Weighted clusters for the spin-1/2 XXZ model in a field on a six-coordinated trigonal net, J = (1, 0.5, 0.2), Δ = 0.5, h = 1.2

Spins 1/2 sit on an infinite six-coordinated trigonal net. Its 3D cell has six sites (A1 to A6), and A5(0,−1,0) is A5 shifted by (0,−1,0) cells. Each cell's 18 bonds form three symmetry classes:
class 1, J₁ = 1: A1–A5, A1–A6, A2–A3, A2–A4, A3–A4, A5–A6 (making triangles)
class 2, J₂ = 0.5: A1–A5(0,−1,0), A1–A6(1,−1,1), A2–A3(0,0,1), A2–A4(1,−1,1), A3–A4(0,−1,0), A5–A6(0,0,1) (making chains)
class 3, J₃ = 0.2: A1–A2, A1–A2(−1,0,0), A3–A6, A3–A6(1,0,0), A4–A5, A4–A5(1,0,0) (making chains)
H = Σ J (SˣᵢSˣⱼ + SʸᵢSʸⱼ + Δ SᶻᵢSᶻⱼ) − h Σ Sᶻᵢ counts each bond once, with Δ = 0.5, h = 1.2 and ħ = 1. Bound the ground-state energy per site, e.

Bounds are rounded outwards (lower ones down, upper ones up), and a tiny safety margin can shift even round values. Gaps and percentages come from the printed numbers.

Let t₁, t₂, t₃ be the means of ⟨SˣSˣ + SʸSʸ⟩ over each class, z₁, z₂, z₃ those of ⟨SᶻSᶻ⟩ over each class and m that of ⟨Sᶻ⟩ over the sites. Then e = t₁ + 0.5 t₂ + 0.2 t₃ + 0.5 z₁ + 0.25 z₂ + 0.1 z₃ − 1.2 m. Let each bond take the field (6/17)|J| from each end. One bond splits by its total Sᶻ, with levels −0.625, 0.375, −31/136, 65/136 in class 1; −0.3125, 0.1875, −31/272, 65/272 in class 2; −0.125, 0.075, −31/680, 13/136 in class 3. Term by term, e ≥ −0.625 − 0.3125 − 0.125 = −1.0625.

Any state bounds e from above. These repeat a unit along the given cell vectors, perhaps with commuting or disjoint gates on top, so that interval arithmetic can evaluate them on the infinite lattice.
optimized unit | repeated by | e ≤
six unentangled spins | (1,0,0) (0,1,0) (0,0,1) | −0.4375 + 10⁻⁶
six spins with 18 commuting gates exp(−iθSᶻSᶻ), one a bond, in local axes | (1,0,0) (0,1,0) (0,0,1) | −0.4540
two 12-site clusters | (1,0,0) (1,−2,2) (0,1,1) | −0.4565
two 12-site clusters joined by six 4-site gates | (1,1,0) (1,−1,0) (0,1,−2) | −0.4607

For Anderson's cluster bound, spread one cell's total couplings, 6 for t₁, 3 for t₂, 1.2 for t₃, 3 for z₁, 1.5 for z₂, 0.6 for z₃ and −7.2 for m, over the matching terms in a cluster, to make an operator W. Averaged over its symmetry copies, ⟨W⟩ = 6e in the ground state, so e ≥ λ/6 for its lowest eigenvalue λ. The weights can be tuned, and other terms added with weights that cancel over equivalent places, since neither changes that average. These are six of 49 clusters tried with tuned weights, each the best trade-off of bound and simplicity in its size range, except V, picked as a weaker contrast:
I, a class-2 bond with four of its ten neighbours: A1, A5(0,−1,0), A6, A5, A4(0,−1,0), A2(−1,0,0)
II, a pentagon with three of its 18 neighbours: A1, A2, A3(0,0,1), A6(0,0,1), A5, A2(−1,0,0), A4(0,−1,1), A6
III, a pentagon with five of its 18 neighbours: A1, A2, A3, A4(0,−1,0), A5(0,−1,0), A6, A5, A4, A5(1,−1,0), A6(1,−1,1)
IV, a pentagon with seven of its 18 neighbours: A1, A2, A3, A4(0,−1,0), A5(0,−1,0), A6, A5, A4, A5(1,−1,0), A6(1,−1,1), A1(1,0,0), A2(−1,0,0)
V, a class-1 triangle with nine of its twelve neighbours: A1, A5, A6, A2, A3, A4, A2(−1,0,0), A3(−1,0,0), A4(−1,0,0), A5(0,−1,0), A6(0,0,1), A1(−1,1,−1)
VI, a pentagon with eight of its 18 neighbours: A1, A2, A3, A4(0,−1,0), A5(0,−1,0), A6, A5, A4, A5(1,−1,0), A6(1,−1,1), A1(1,0,0), A2(0,−1,0), A3(0,−1,0)

The table has certified lower bounds on e, with the number of free weights in brackets. The gap is from a row's best bound to the best trial state's energy, relative to that energy's magnitude, 0.4607.
cluster | sites | bonds by class | equal weights | tuned weights | added pair terms | added three-site terms | gap | seconds
I | 6 | 3+1+2 | −0.7570 | −0.5745 (11) | −0.5693 (13) | −0.5670 (15) | 23% | 0.2
II | 8 | 3+4+3 | −0.6290 | −0.5581 (21) | −0.5557 (33) | −0.5537 (59) | 20% | 0.6
III | 10 | 6+4+5 | −0.6183 | −0.5333 (33) | −0.5231 (57) | −0.5209 (167) | 13% | 11
IV | 12 | 6+5+7 | −0.6359 | −0.5298 (41) | −0.5186 (91) | not run | 13% | 10
V | 12 | 9+3+6 | −0.5932 | −0.5478 (9) | −0.5478 (13) | −0.5474 (41) | 19% | 8
VI | 13 | 9+5+6 | −0.5837 | −0.5282 (46) | −0.5206 (100) | not run | 13% | 24
On IV, tuned weights close 61% of the gap from −0.6359 and added pair terms 6.4%. The 10 sites of III beat the 12 of V by 0.0265.

Number the sites of V from 1 to 12. Each row's terms share its weight evenly.
for | terms | equal weight | mean in a ground state of that W | tuned weight
t₁ | 1–2, 1–3, 2–3 | 2 | −0.117 | 5.6
t₁ | 4–5, 4–6, 5–6 | 2 | −0.139 | 0.2
t₁ | 7–8, 7–9, 8–9 | 2 | −0.139 | 0.2
t₂ | 1–10, 2–11, 3–12 | 3 | −0.360 | 3
t₃ | 1–4, 2–6, 3–5 | 0.6 | −0.157 | 0.6
t₃ | 1–7, 2–9, 3–8 | 0.6 | −0.157 | 0.6
z₁ | 1–2, 1–3, 2–3 | 1 | −0.038 | 2.44
z₁ | 4–5, 4–6, 5–6 | 1 | −0.029 | 0.28
z₁ | 7–8, 7–9, 8–9 | 1 | −0.029 | 0.28
z₂ | 1–10, 2–11, 3–12 | 1.5 | −0.125 | 1.5
z₃ | 1–4, 2–6, 3–5 | 0.3 | −0.035 | 0.3
z₃ | 1–7, 2–9, 3–8 | 0.3 | −0.035 | 0.3
m | 1, 2, 3 | −1.8 | 0.029 | −5.02
m | 4, 5, 6 | −1.8 | 0.216 | −0.35
m | 7, 8, 9 | −1.8 | 0.216 | −0.35
m | 10, 11, 12 | −1.8 | 0.205 | −1.48
Equal weights let m be 0.029 on site 1 but 0.216 on the equivalent site 7. Tuning gives these two terms the weights −1.7 and −0.12, and both means become 0.204 in a mixture of the tuned W's lowest states. For total Sᶻ = 0, 1, 2, 3, 4, W's lowest levels are −3.1006, −3.2169, −3.2866, −3.2861, −3.2007, and no other sector goes below the least of them. With these rounded weights, interval Cholesky factorization proves W ≥ −3.2867, so e ≥ −0.5478.

The best lower bound is the table's entry for IV with added pair terms, whose certificate isn't printed. So −0.5186 ≤ e ≤ −0.4607, which is 0.0232 to 0.0811 below the unentangled state's −0.4375. Diagonalizing 12 sites with periods (1,0,1) (1,−1,0) (0,1,−1) gives an uncertified −0.4723.
uncertified mean | optimum of cluster IV | best trial state | difference × coefficient in e
t₁ | −0.1242 | −0.1008 | 0.0234
t₂ | −0.1916 | −0.0955 | 0.0481
t₃ | −0.0633 | −0.0873 | −0.0048
z₁ | 0.0003 | 0.0396 | 0.0197
z₂ | −0.0031 | 0.0491 | 0.0131
z₃ | 0.0364 | 0.0967 | 0.0060
m | 0.2407 | 0.2803 | −0.0475
The last column adds up to 0.0580, which differs from cluster IV's gap of 0.0579 owing to rounding.

Retuning cluster IV, without added terms, at other values of h gives these bounds, beside some of its uncertified means:
h | e ≥ | m
0.45 | −0.4046 | 0.11
0.7 | −0.4364 | 0.15
0.95 | −0.4782 | 0.19
1.45 | −0.5913 | 0.27
1.7 | −0.6653 | 0.32
2.2 | −0.8876 | 0.50
Used as a trial state at another h, the original ground state has energy e + (−m)(h − 1.2), which can't be below that row's bound. Since e ≤ −0.4607, h = 1.7 gives m ≤ (−0.6653 + 0.4607)/(−0.5) ≤ 0.410 and h = 0.45 gives m ≥ (−0.4046 + 0.4607)/0.75 ≥ 0.074.